A lower bound from overlapping impurity models for an 11-site piece of the triangular lattice in the Hubbard model

The sites, with one orbital each, lie on a triangular grid:

       1
 2   3   4
   5   6       7
 8       9  10  11

The 15 nearest-neighbour bonds are 2–3–4, 5–6, 9–10–11, 1–3, 1–4, 2–5, 3–5, 3–6, 4–6, 5–8, 6–9, 7–10 and 7–11. The Hamiltonian is H = −t Σ hᵢⱼ + U Σ nᵢ↑nᵢ↓, where hᵢⱼ = Σσ (c†ᵢσ cⱼσ + h.c.) hops along a bond. Here t = 1 and U = 3, so energies are in units of t.

We bound E₀, the lowest energy of this finite lattice model with 10 electrons, by writing H as small impurity models plus free electrons.

Bounds are rounded outwards (lower ones down, upper ones up). Gaps and their percentages come from the printed numbers.

The one-electron levels are −3.339, −2.184, −1.235, −0.814, −0.144, 0.323, 1, 1.139, 1.430, 1.671 and 2.153, so 10 free electrons close a shell below a gap of 0.467. The best determinant found, with Sᶻ = 1, gives −8.858 and a Lanczos vector of spin 1 over 213,444 determinants gives E₀ ≤ −9.890. The difference, 1.032, serves as the correlation energy.

Let P be the spin-summed density matrix of free electrons at a temperature τ. For τ = 0.5, the best of seven tried for single sites, the chemical potential is 0.01 and the occupations, each rounded from its full value, are over 1.99, 1.98, 1.85, 1.68, 1.16, 0.70, 0.24, 0.19, 0.11, 0.07 and 0.03. In P, site i is tied to just one other orbital, its bath fᵢ ∝ Σ Pᵢⱼcⱼ over j ≠ i. Since 3n↑n↓ = 1.5(n − 1)² + 1.5(n − 1), we take from H, for each site, the two-orbital piece 1.5(nᵢ − 1)² − vΣσ(c†ᵢσfᵢσ + h.c.) + a(nᵢ − 1) + b(Σσ f†ᵢσfᵢσ − 1), with fᵢ normalized. What remains has no interaction, and the lowest energies of all the parts add up to a lower bound, although the fᵢ overlap. A piece's lowest energy is taken over all electron numbers. Below, fᵢ is row i of 100P, rounded and without its smallest entries, for the first of the equivalent sites; v, a and b are tuned; and the slack is the piece's mean in the symmetry-averaged trial state less its bound.

sites | fᵢ ∝ | v | a | b | energy ≥ | slack
1 | 55c₄ + 43c₃ − 16c₅ − 13c₉ − 9c₆ − 6c₂ − 4c₈ | 0.39 | 0.35 | 0.11 | −0.3370 | 0.166
2 | 48c₅ + 45c₃ − 18c₄ − 11c₉ − 9c₆ − 6c₁ − 5c₈ | 0.43 | 0.4 | 0.13 | −0.3978 | 0.152
3 | 45c₂ + 43c₁ + 42c₄ + 36c₅ + 31c₆ − 7c₈ − 7c₉ − 4c₁₀ | 0.8 | 0.62 | −0.05 | −1.0692 | 0.136
4 | 55c₁ + 42c₃ + 38c₆ − 18c₂ − 12c₅ − 9c₈ − 5c₁₀ | 0.66 | 0.39 | −0.04 | −0.7891 | 0.119
5 | 55c₈ + 48c₂ + 36c₃ + 33c₆ − 16c₁ − 12c₄ − 4c₁₀ | 0.84 | 0.12 | −0.1 | −1.0954 | 0.137
6 | 53c₉ + 38c₄ + 33c₅ + 31c₃ − 9c₁ − 9c₂ − 8c₇ − 8c₁₁ + 4c₁₀ | 0.47 | 0.37 | 0.12 | −0.4587 | 0.206
7, 11 | 60c₁₁ + 50c₁₀ − 8c₆ − 7c₉ | 0.54 | 0.57 | −0.19 | −0.6282 | 0.095
8 | 55c₅ − 9c₄ − 7c₃ − 6c₉ − 5c₂ − 4c₁ | 0.3 | 0.26 | 0.15 | −0.2120 | 0.107
9 | 53c₆ + 50c₁₀ − 13c₁ − 11c₂ − 7c₃ − 7c₇ − 7c₁₁ − 6c₈ | 0.42 | 0.13 | 0 | −0.3777 | 0.145
10 | 50c₇ + 50c₉ + 50c₁₁ − 5c₄ − 4c₃ − 4c₅ + 4c₆ | 0.63 | 0.19 | −0.5 | −0.7705 | 0.157

The 11 pieces add up to at least −6.7638. H's one-body matrix less theirs has eigenvalues e = −2.034, −0.541, −0.288, −0.285, −0.284, −0.282, −0.277 (twice), −0.031, 0.176 and 0.714, and the remainder is Σ e(n − 1) over those orbitals, plus (U/2)(10 − 11) = −1.5. With 10 electrons Σ e(n − 1) is at least −3.456, so E₀ ≥ −1.5 − 3.456 − 6.7638 = −11.7198. The 11 pieces' slacks add up to 1.515, which is 83% of the 1.8298 between this and the upper bound. The pieces take so much hopping that the gap at the Fermi level shrinks from 0.467 to almost nothing in the remainder.

With P unrounded, τ sets how far the baths reach. A piece can also be a bond with its baths (orthogonalized to it and each other), any one-body terms and tuned shares of U. Each bound is found and verified in about 0.2 s for sites and 1.6 s for bonds, and gaps are shares of the correlation energy.

τ | neighbours' share of Σ Pᵢⱼ², i ≠ j | E₀ ≥ from 11 sites | gap | E₀ ≥ from 15 bonds | gap
0.1 | 86% | −12.190 | 223% | −10.748 | 83%
0.2 | 90% | −11.916 | 196% | −10.742 | 83%
0.3 | 92% | −11.790 | 184% | −10.730 | 81%
0.5 | 95% | −11.712 | 177% | −10.666 | 75%
0.7 | 97% | −11.752 | 180% | −10.615 | 70%
1 | 99% | −11.761 | 181% | −10.589 | 68%
2 | 99.9% | −11.832 | 188% | −10.672 | 76%

Without baths, the bounds and gaps are −15.169 (512%) for sites, −13.672 (366%) for bonds, −11.909 (196%) for triples and −10.986 (106%) for connected sets of four. At best, −10.589 ≤ E₀ ≤ −9.890. At other U, the best of those temperatures give:

U | best determinant | E₀ ≤ | τ | E₀ ≥ from sites | gap | τ | E₀ ≥ from bonds | gap
0.5 | −14.2312 | −14.2724 | 0.1 | −14.3985 | 306% | 0.1 | −14.3075 | 85%
1 | −13.041 | −13.207 | 0.1 | −13.680 | 285% | 0.1 | −13.331 | 75%
2 | −10.750 | −11.363 | 0.3 | −12.578 | 198% | 0.7 | −11.798 | 71%
4 | −7.549 | −8.812 | 0.7 | −11.055 | 178% | 1 | −9.664 | 67%
8 | −4.979 | −6.425 | 2 | −9.520 | 214% | 2 | −7.724 | 90%